Two-mode Rabi model with a Kerr term: can a converged truncation be trusted?

A doublet (σz = ±1, σ₊ = σ₋† = |↑⟩⟨↓|) couples to untruncated oscillators a and b. In units of a's quantum,
H = a†a + b†b + 6σz + 0.0002a†²a² + 0.9(ab + a†b†)(σ₊ + σ₋).
Among the states that H connects to |2,0,↓⟩ (two quanta in a, none in b), the lowest level seems to settle when a few are kept. Is that plateau the sector's ground energy?

Bounds are rounded outwards (lower ones down, upper ones up). Gaps and percentages come from the printed numbers, and the percentage for the plateau is rounded up.

abσ₊ annihilates |2,0,↓⟩, and a†b†σ₊ and a†b†σ₋ alternately generate |2,0,↓⟩, |3,1,↑⟩, |4,2,↓⟩, |5,3,↑⟩, |6,4,↓⟩, …. In this chain d(n) = ⟨n|H|n⟩ and β(n) = ⟨n−1|H|n⟩², counting sites from 0.
|2j+2,2j,↓⟩: d(2j) = (2j+2) + 2j − 6 + 0.0002(2j+2)(2j+1) = 0.0008j² + 4.0012j − 3.9996, β(2j) = 0.81(2j+2)(2j).
|2j+3,2j+1,↑⟩: d(2j+1) = (2j+3) + (2j+1) + 6 + 0.0002(2j+3)(2j+2) = 0.0008j² + 4.002j + 10.0012, β(2j+1) = 0.81(2j+3)(2j+1).
Thus d = −3.9996, 10.0012, 0.0024, 14.004, 4.006, 18.0084, 8.0112, 22.0144, … and β = 0, 2.43, 6.48, 12.15, 19.44, 28.35, 38.88, 51.03, ….

Cut after sites 1, 2, 3, 4, 6 and 8, the chain gives the upper bounds −4.171061, −4.191726, −4.196167, −4.196999, −4.197228 and −4.197240.

Further along, a flat wave of alternating sign has about this energy:
n | (d(n) + d(n+1))/2 | β(n+1) | β(n+2) | mean d minus both √β
2 | 7.0032 | 12.15 | 19.44 | −0.892
4 | 11.0072 | 28.35 | 38.88 | −0.553
10 | 23.0288 | 115.83 | 136.08 | 0.601
20 | 43.0968 | 391.23 | 427.68 | 2.64
40 | 83.3528 | 1428.03 | 1496.88 | 6.87
100 | 205.0808 | 8426.43 | 8592.48 | 20.6
200 | 411.1608 | 33050.43 | 33378.48 | 46.7
400 | 835.3208 | 130898.43 | 131550.48 | 111

For any weight q > 0, a link can lower the energy by at most qψ(n)² + (β/q)ψ(n−1)², by a completed square. So H ≥ diag R, with R(n) = d(n) − q(n) − β(n+1)/q(n+1) and q(0) = 0. The weights q(2j) = 0.75(2j+2) and q(2j+1) = 2j+3 give, for n ≥ 1,
R(2j) = 0.0008j² + 4.0012j − 3.9996 − 0.75(2j+2) − 0.81(2j+1) = 0.0008j² + 0.8812j − 6.3096,
R(2j+1) = 0.0008j² + 4.002j + 10.0012 − (2j+3) − 1.08(2j+2) = 0.0008j² − 0.158j + 4.8412.
So the lowest energy is E ≥ R(2) = −5.4276.

Now keep up to 10 sites exact. Beyond site 9, R(n) ≥ R(199) = −2.96 ≥ x = −4.19726, so there the pivots of H − x, eliminated inwards by p(n) = d(n) − x − β(n+1)/p(n+1), are at least q(n). From q(10) = 9, rounding down:
p(9): 30.21926 − 97.2/9 → 19.41926
p(8): 16.21526 − 80.19/19.41926 → 12.08585
p(7): 26.21166 − 64.8/12.08585 → 20.85001
p(6): 12.20846 − 51.03/20.85001 → 9.76097
p(5): 22.20566 − 38.88/9.76097 → 18.22244
p(4): 8.20326 − 28.35/18.22244 → 6.64748
p(3): 18.20126 − 19.44/6.64748 → 15.27684
p(2): 4.19966 − 12.15/15.27684 → 3.40433
p(1): 14.19846 − 6.48/3.40433 → 12.295
p(0): 0.19766 − 2.43/12.295 → 0.00001
All are positive, so E ≥ −4.19726. Each row below is a separate certificate, whose pivots keep more digits than the worked ones. With S = d(0) − E ≈ 0.198:
last site kept | lower (pivots) | upper (chain cut there) | gap/S | time
1 | −5.43 (tail) | −4.17 | 6.4 | 5 ms
2 | −4.55 (tail) | −4.19 | 1.8 | 6 ms
4 | −4.1982 | −4.1969 | 0.0066 | 5 ms
5 | −4.19730 | −4.19718 | 6.1e-4 | 5 ms
7 | −4.1972451 | −4.1972383 | 3.4e-5 | 9 ms
9 | −4.19724169 | −4.19724122 | 2.4e-6 | 6 ms
(tail): set by the least R further out.

So the plateau is the lowest level, to within 0.0009% of S. The last trial state peaks on site 0, |2,0,↓⟩, with ⟨a†a⟩ ≈ 2.04, ⟨b†b⟩ ≈ 0.0355 and ⟨σz⟩ ≈ −0.968 (uncertified). The first bound is short by 621% of S.